Spin conditions in density-matrix bounds: PO⁻ at 2.3 Å, (8e, 6o)

The bond is stretched from 1.57 to 2.3 Å. H is the Coulomb Hamiltonian of 8 electrons in the 6 natural orbitals of a CASSCF/cc-pVDZ solution, averaged equally over ³A₂ and ¹A₂, with 8 inner orbitals (6 a₁, 1 b₁, 1 b₂) kept full. This finite model is defined by its integrals in double precision, and its lower bounds say nothing about the continuum.

Orbitals (C2v labels; main atomic weights):
1 (a₁): σ; O 2p 67%, P 3p 32%
2 (b₁), 3 (b₂): π; O 2p 59%, P 3p 41%
4 (b₁), 5 (b₂): π*; P 3p 58%, O 2p 41%
6 (a₁): σ*; P 3p 64%, O 2p 30%

The determinant Φ with occupations |222110⟩ and unpaired spins up lies at −415.3683 hartree. E is H's lowest triplet eigenvalue, in millihartree (mEh) from there, and −E will be called the correlation energy. How much does each way of imposing the spin tighten the lower bound, and can the bounds order the triplet and the singlet of this H?

Energy bounds are rounded outwards (lower ones down, upper ones up). The gaps and percentages that follow come from the printed numbers.

⟨H⟩ is linear in the one- and two-electron density matrices (the moments), so its minimum under conditions that every state obeys is a lower bound, here certified in interval arithmetic. The minimizing moments are called the optimum. With annihilators a, occupations n = a†a and their total N, ⟨B†B⟩ ≥ 0 for any linear combination B of monomials aa (D), a†a† (Q) or a†a (G). For aaa (T1) or a†aa (T2), the three-electron terms cancel in ⟨B†B + BB†⟩ ≥ 0. T2′ is ⟨B†B + CC†⟩ ≥ 0, where C is of type a†aa and B adds single annihilators to it.

Full CI (28 ³A₂ functions) gives a state Ψ with the leading weights |222110⟩ 0.794, |211220⟩ 0.103, |022112⟩ 0.028, |112211⟩ 0.026, |121121⟩ 0.026, |011222⟩ 0.017 and occupations 1.854, 1.849, 1.849, 1.149, 1.149, 0.151. Ψ proves E ≤ −151.44 and is numerically exact, so a lower bound's gap to that is its own slack. The lowest singlet (¹A₁, led by |222020⟩ 0.358, |222200⟩ 0.358) is at most −142.59 and the lowest quintet (⁵B₂, led by |212111⟩ 0.829, |211121⟩ 0.083) is at most −48.5.

With only ⟨X(N − 8)⟩ = 0, for X = 1 or a†a, every spin is admitted. ⟨X(S_z − 1)⟩ = 0 admits every S ≥ 1. ⟨S²⟩ = 2 on spin-averaged moments admits mixtures, such as 2/3 singlet and 1/3 quintet (2/3×0 + 1/3×6 = 2). Those trial states give 2/3×(−142.59) + 1/3×(−48.5) ≈ −111.2, which is above E, so this mixture does no harm. One can also fix ⟨S²⟩ together with any S_z of the triplet. In the top component, S_z = 1, which is Ψ's and has 5 ↑ and 3 ↓ electrons, ⟨S₋S₊⟩ = 2 − 1×2 = 0, so ⟨XS₊⟩ = 0 as well.

Lower bounds on E, with gaps over the correlation energy:
imposed | moments | DQG | DQG+T1 | DQG+T1+T2′ | seconds | ⟨S²⟩ at DQG
no spin | 120 | −171.21 (13%) | −168.33 (11%) | −158.76 (4.8%) | 0.1/0.2/0.6 | 1.88
S², averaged | 120 | −170.64 (13%) | −168.07 (11%) | −158.76 (4.8%) | 0.1/0.2/0.6 | 2.00
S_z = 1 alone | 276 | −162.68 (7.4%) | −160.50 (6.0%) | −155.59 (2.7%) | 0.3/0.5/2.1 | 2.03
S², S_z = 0 | 276 | −168.86 (12%) | −166.58 (10%) | −157.87 (4.2%) | 0.3/0.4/1.9 | 2.00
S², S_z = 1, S₊ | 276 | −162.45 (7.3%) | −160.44 (5.9%) | −155.32 (2.6%) | 0.3/0.5/2.3 | 2.00

The top component closes 43% of the averaged DQG gap. In a true triplet, the projection theorem gives that component's n↑, n↓ = n/2 ± 1/2 ⟨s·S⟩ for an orbital with occupation n and spin s. At the DQG optima (uncertified):
orbital | n↑, n↓ in Ψ | top component | averaged n | averaged ⟨s·S⟩ | implied n↑, n↓
1 | 0.929, 0.925 | 0.911, 0.911 | 1.800 | 0.022 | 0.911, 0.889
2 | 0.995, 0.854 | 0.994, 0.850 | 1.841 | 0.126 | 0.984, 0.858
3 | 0.995, 0.854 | 0.994, 0.850 | 1.841 | 0.126 | 0.984, 0.858
4 | 0.998, 0.151 | 0.997, 0.152 | 1.153 | 0.861 | 1.007, 0.146
5 | 0.998, 0.151 | 0.997, 0.152 | 1.153 | 0.861 | 1.007, 0.146
6 | 0.085, 0.066 | 0.107, 0.084 | 0.212 | 0.004 | 0.108, 0.104
No triplet has n₄↑ = 1.007 or n₅↑ = 1.007.

With S_z = 1 alone, the DQG optimum breaks ⟨XS₊⟩ = 0 for X = a†₆↓a₆↑.
term of XS₊ | Ψ | that optimum
a†₁↑a†₆↓a₆↑a₁↓ | −0.021 | −0.028
a†₂↑a†₆↓a₆↑a₂↓ | 0.006 | 0.009
a†₃↑a†₆↓a₆↑a₃↓ | 0.006 | 0.009
a†₄↑a†₆↓a₆↑a₄↓ | −0.004 | −0.003
a†₅↑a†₆↓a₆↑a₅↓ | −0.004 | −0.003
n₆↓ − n₆↑n₆↓ | 0.018 | 0.027
sum | 0.001 (0 before rounding) | 0.011

Even in the top component, the DQG optimum violates T1, for example on orbitals 1 [σ], 2, 3 [π], 5 [π*] and 6 [σ*]. Take B₁ = a₆↓a₃↓a₂↓ and B₂ = a₅↓a₂↓a₁↓ (braces are anticommutators).
rounded mean of | Ψ | DQG
{B₁†, B₁} = n₂↓n₃↓n₆↓ + (1−n₂↓)(1−n₃↓)(1−n₆↓) = 1 − n₂↓ − n₃↓ − n₆↓ + n₂↓n₃↓ + n₂↓n₆↓ + n₃↓n₆↓ | 0.135 | 0.158
{B₂†, B₂} = n₁↓n₂↓n₅↓ + (1−n₁↓)(1−n₂↓)(1−n₅↓) | 0.020 | 0.022
{B₁†, B₂} = −[n₂↓ + (1−n₂↓)]a†₃↓a†₆↓a₅↓a₁↓ = −a†₃↓a†₆↓a₅↓a₁↓ | −0.048 | −0.069
In the last column the cross term's size exceeds the Cauchy–Schwarz limit √(0.158×0.022) = 0.059. For B = B₁ + 2B₂, ⟨B†B + BB†⟩ = 0.158 + 4×0.022 − 4×0.069 = −0.030, against 0.023 in Ψ. Alone, this 2×2 block gives E ≥ −162.40, closing 0.5% of the gap.

There too, the DQG optimum violates T2, for example on orbitals 1 [σ], 2, 3 [π], 5 [π*] and 6 [σ*]. Take B₁ = a†₁↑a₃↓a₂↓ and B₂ = a†₆↑a₅↓a₂↓.
rounded mean of | Ψ | DQG
{B₁†, B₁} = (1−n₁↑)n₂↓n₃↓ + n₁↑(1−n₂↓)(1−n₃↓) = n₁↑ − n₁↑n₂↓ − n₁↑n₃↓ + n₂↓n₃↓ | 0.132 | 0.160
{B₂†, B₂} = n₂↓n₅↓(1−n₆↑) + (1−n₂↓)(1−n₅↓)n₆↑ | 0.021 | 0.022
{B₁†, B₂} = [n₂↓ + (1−n₂↓)]a†₃↓a†₆↑a₅↓a₁↑ = a†₃↓a†₆↑a₅↓a₁↑ | 0.050 | 0.068
In the last column the cross term's size exceeds the Cauchy–Schwarz limit √(0.160×0.022) = 0.059. For B = B₁ − 2B₂, ⟨B†B + BB†⟩ = 0.160 + 4×0.022 − 4×0.068 = −0.024, against 0.016 in Ψ. Alone, this 2×2 block gives E ≥ −162.42, closing 0.3% of the gap.

With averaged moments, the DQG optimum violates T1, for example on orbitals 1 [σ], 4 [π*] and 6 [σ*]. Take B₁ = a₆↑a₄↑a₁↓ and B₂ = a₆↑a₄↓a₁↑.
rounded mean of | averaged Ψ | DQG
{B₁†, B₁} = n₁↓n₄↑n₆↑ + (1−n₁↓)(1−n₄↑)(1−n₆↑) = 1 − n₁↓ − n₄↑ − n₆↑ + n₁↓n₄↑ + n₁↓n₆↑ + n₄↑n₆↑ | 0.022 | 0.012
{B₂†, B₂} = n₁↑n₄↓n₆↑ + (1−n₁↑)(1−n₄↓)(1−n₆↑) | 0.005 | −0.002
{B₁†, B₂} = [n₆↑ + (1−n₆↑)]a†₁↓a†₄↑a₄↓a₁↑ = a†₁↓a†₄↑a₄↓a₁↑ | 0.003 | 0.024
The last column's −0.002 for B₂ is already impossible, and the cross term makes it worse. For B = B₁ − B₂, ⟨B†B + BB†⟩ = 0.012 − 0.002 − 2×0.024 = −0.038, against 0.021 in the averaged Ψ.

The singlet is bounded with averaged moments and ⟨S²⟩ = 0. With the top component's bounds and the two trial energies, that encloses its height above the triplet.
conditions | singlet ≥ | at least | at most
DQG | −158.10 | −158.10 − (−151.44) = −6.66 | −142.59 − (−162.45) = 19.86
DQG+T1 | −156.79 | −156.79 − (−151.44) = −5.35 | −142.59 − (−160.44) = 17.85
DQG+T1+T2′ | −147.97 | −147.97 − (−151.44) = 3.47 | −142.59 − (−155.32) = 12.73
DQG+T1+T2′ proves that the triplet is the lower of the two in these orbitals.